Metropolis dynamics of binary sequences without 1010 or 111

Each site of an infinite chain holds 0 or 1. There may be no string 1010 and no string 111. A configuration's weight has a factor 1/2 for each 1. Each site flips at the rate min(1, new weight/old weight). Bound the generator's gap Δ in equilibrium.

All bounds are rounded outwards (lower ones down, upper ones up). The percentage width comes from the printed bounds, as does the percentage after “at least”, which is rounded down.

Minus the generator is H = Σhᵢ, where hᵢ flips site i (the dot), and is a projector times the sum g of its two rates:
context | 0 → 1 | 1 → 0 | g
000·000 000·001 000·011 000·100 000·101 001·000 001·001 001·011 010·100 010·101 100·000 100·001 100·011 100·100 100·101 110·100 and 1 more | 1/2 | 1 | 3/2
Elsewhere its value is forced.
The moves connect all fillings of 4 or more sites, so only constants are invariant.

On 2 free sites (in parentheses) between fixed ones, the nonzero blocks of H are
000(00,01,10,11)000 (and 5 more with this spectrum): [[2,−1,−1,0], [−2,3,0,−1], [−2,0,3,−1], [0,−2,−2,4]]/2, eigenvalues 0, 3/2 (×2), 3
000(00,10)010 (and 20 more with this spectrum): [[1,−1], [−2,2]]/2, eigenvalues 0, 3/2
010(00,01,11)000 (and 5 more with this spectrum): [[1,−1,0], [−2,3,−1], [0,−2,2]]/2, characteristic polynomial x(4x² − 12x + 7), eigenvalues 0, (3 − √2)/2, (3 + √2)/2

On 3 free sites, the slowest blocks of H are
000(000,001,010,011,100,110)000 (and 5 more with this spectrum): [[3,−1,−1,0,−1,0], [−2,3,0,−1,0,0], [−2,0,4,−1,0,−1], [0,−2,−2,4,0,0], [−2,0,0,0,3,−1], [0,0,−2,0,−2,4]]/2, eigenvalues 0, 1, 3/2, 2, 5/2, …
001(000,001,011,100)000 (and 2 more with this spectrum): [[2,−1,0,−1], [−2,3,−1,0], [0,−2,2,0], [−2,0,0,2]]/2, characteristic polynomial x(2x − 3)(2x² − 6x + 3), eigenvalues 0, (3 − √3)/2, 3/2, (3 + √3)/2
010(000,001,010,011,110)000 (and 5 more with this spectrum): [[2,−1,−1,0,0], [−2,3,0,−1,0], [−2,0,4,−1,−1], [0,−2,−2,4,0], [0,0,−2,0,2]]/2, characteristic polynomial x(2x − 3)(x − 2)(2x² − 8x + 5), eigenvalues 0, (4 − √6)/2, 3/2, 2, (4 + √6)/2
010(000,010,110)010 (and 6 more with this spectrum): [[1,−1,0], [−2,3,−1], [0,−2,2]]/2, characteristic polynomial x(4x² − 12x + 7), eigenvalues 0, (3 − √2)/2, (3 + √2)/2

The transfer matrix on 000, 001, 010, 011, 100, 101, 110 is [[2,1,0,0,0,0,0], [0,0,2,1,0,0,0], [0,0,0,0,2,1,0], [0,0,0,0,0,0,2], [2,1,0,0,0,0,0], [0,0,0,1,0,0,0], [0,0,0,0,2,1,0]]/2. From x⁴(4x³ − 4x² − 3) = 0 its top eigenvalue is 1.389, with left vector (1, 0.5000, 0.3600, 0.2500, 0.3888, 0.1944, 0.1800) and right (1, 0.7777, 0.7941, 0.5718, 1, 0.2059, 0.7941). Unrounded, these give P(0000) = 0.301, P(0001) = 0.117, P(0010) = 0.120, P(0011) = 0.0431, P(0100) = 0.108, P(0101) = 0.0112, P(0110) = 0.0598, P(1000) = 0.117, P(1001) = 0.0456, P(1011) = 0.0167, P(1100) = 0.0542, P(1101) = 0.00558, which add up to 1 before rounding.

Upper bounds. A test function Σₓe^(ikx)uₓ gives Δ ≤ f/S, its Dirichlet form over its variance, per site. Below, [w] is 1 where the string w occurs and 0 elsewhere. For u = [0] at k = π/2, f sums probability × rate × |change|² over one direction of each move that contributes: 0(1→0) 0.1795 × 1 × 1; 001(1→0) 0.04308 × 1 × 1. S is the Fourier sum of the covariances at all distances, and both come from unrounded values. The best few distinct bounds from each length of string, with k the best multiple of π/2 or π/3 for each u:
u | mean | covariance at distance 0, 1, … | k | S | f | Δ ≤
[0] | 0.761 | 0.182, 0.00256, −0.0405 | π/2 | 0.2805 | 0.2226 | 0.794
[00] | 0.581 | 0.243, 0.0807, −0.0365 | π/2 | 0.3526 | 0.3422 | 0.971
[10] | 0.179 | 0.147, −0.0322, −0.0322 | π/2 | 0.2165 | 0.2058 | 0.951
[001] | 0.163 | 0.136, −0.0265, −0.0265 | π/2 | 0.2034 | 0.2601 | 1.28
[100] | 0.163 | 0.136, −0.0265, −0.0265 | π/2 | 0.203 | 0.207 | 1.02
[1000] | 0.117 | 0.103, −0.0137, −0.0137, −0.0137 | π/2 | 0.1394 | 0.1908 | 1.37
Optimizing u on 4, 5, 6, 7, 9 sites (5, 8, 14, 24, 68 parameters, 0.1 s) gives Δ ≤ 0.682, 0.6765, 0.6716, 0.6712, 0.6710 at k = 9π/16.

Lower bounds. Let εₘ be the least nonzero level of m consecutive terms with the worst fixed boundary. Terms more than 3 apart commute, so their products are ≥ 0, and ‖h‖ ≤ 3/2. Squaring the block and adding its translates, as Knabe did, then gives Δ ≥ (mεₘ − 3² × 3/2)/(m − 3), which no length below makes positive. More flexibly, a semidefinite program makes Σᵢⱼhᵢhⱼ/(m − |i − j|) − γΣhᵢ/m + Y⊗1 − 1⊗Y ≥ 0 on the block, where Y acts on the excited states of m − 1 terms, within each class of strings that they connect. Over all translates Y cancels and only distant products are missing, so H² ≥ γH and Δ ≥ γ.
m | largest matrix | εₘ ≥ | that boundary | unknowns in Y | γ | seconds
4 | 10 | 0.6339 | 001…010 | 259 | 0.531 | 0.3
5 | 18 | 0.6067 | 001…000 | 825 | 0.623 | 0.5
6 | 30 | 0.5915 | 001…000 | 2555 | 0.659 | 4
7 | 50 | 0.5915 | 001…010 | 7597 | 0.6666 | 75
8 | 86 | 0.5915 | 001…100 | – | not run | 0.05
9 | 146 | 0.5976 | 001…000 | – | not run | 0.2

What mattered at m = 5. Each version of that inequality is limited by a worst block state (uncertified), whose products at distance 0, 1, … add up to about the best γ, in units of its energy. With Y = 0 it has 13, 31, 36, 11, 9% of its energy on successive terms (averaged over degenerate states), whereas Y forces equal shares.
version | % of its energy in the leading contexts | products by distance | γ
Y = 0 | 100·000: 33, 010·100: 31, 001·000: 14, 001·001: 6, the rest: 16 | 1.500, −0.432, −0.733, −0.198, 0.016 | 0.153
no products beyond distance 3 | 000·000: 20, 001·000: 20, 100·000: 12, 000·011: 9, the rest: 39 | 1.500, −0.077, −0.599, −0.274 | 0.550
full | 001·000: 19, 000·000: 19, 100·000: 13, 000·011: 7, the rest: 42 | 1.500, −0.116, −0.513, −0.267, 0.020 | 0.623

So 0.6666 ≤ Δ ≤ 0.6710, a width of 0.66% of the upper bound. The level ε₉ ≤ 0.5977, with 9, 32, 38, 8, 5, 6, <1, 2, <1% of its energy on successive terms (averaged over its degenerate states), lies at least 10% below Δ: the ends put it inside the bulk gap.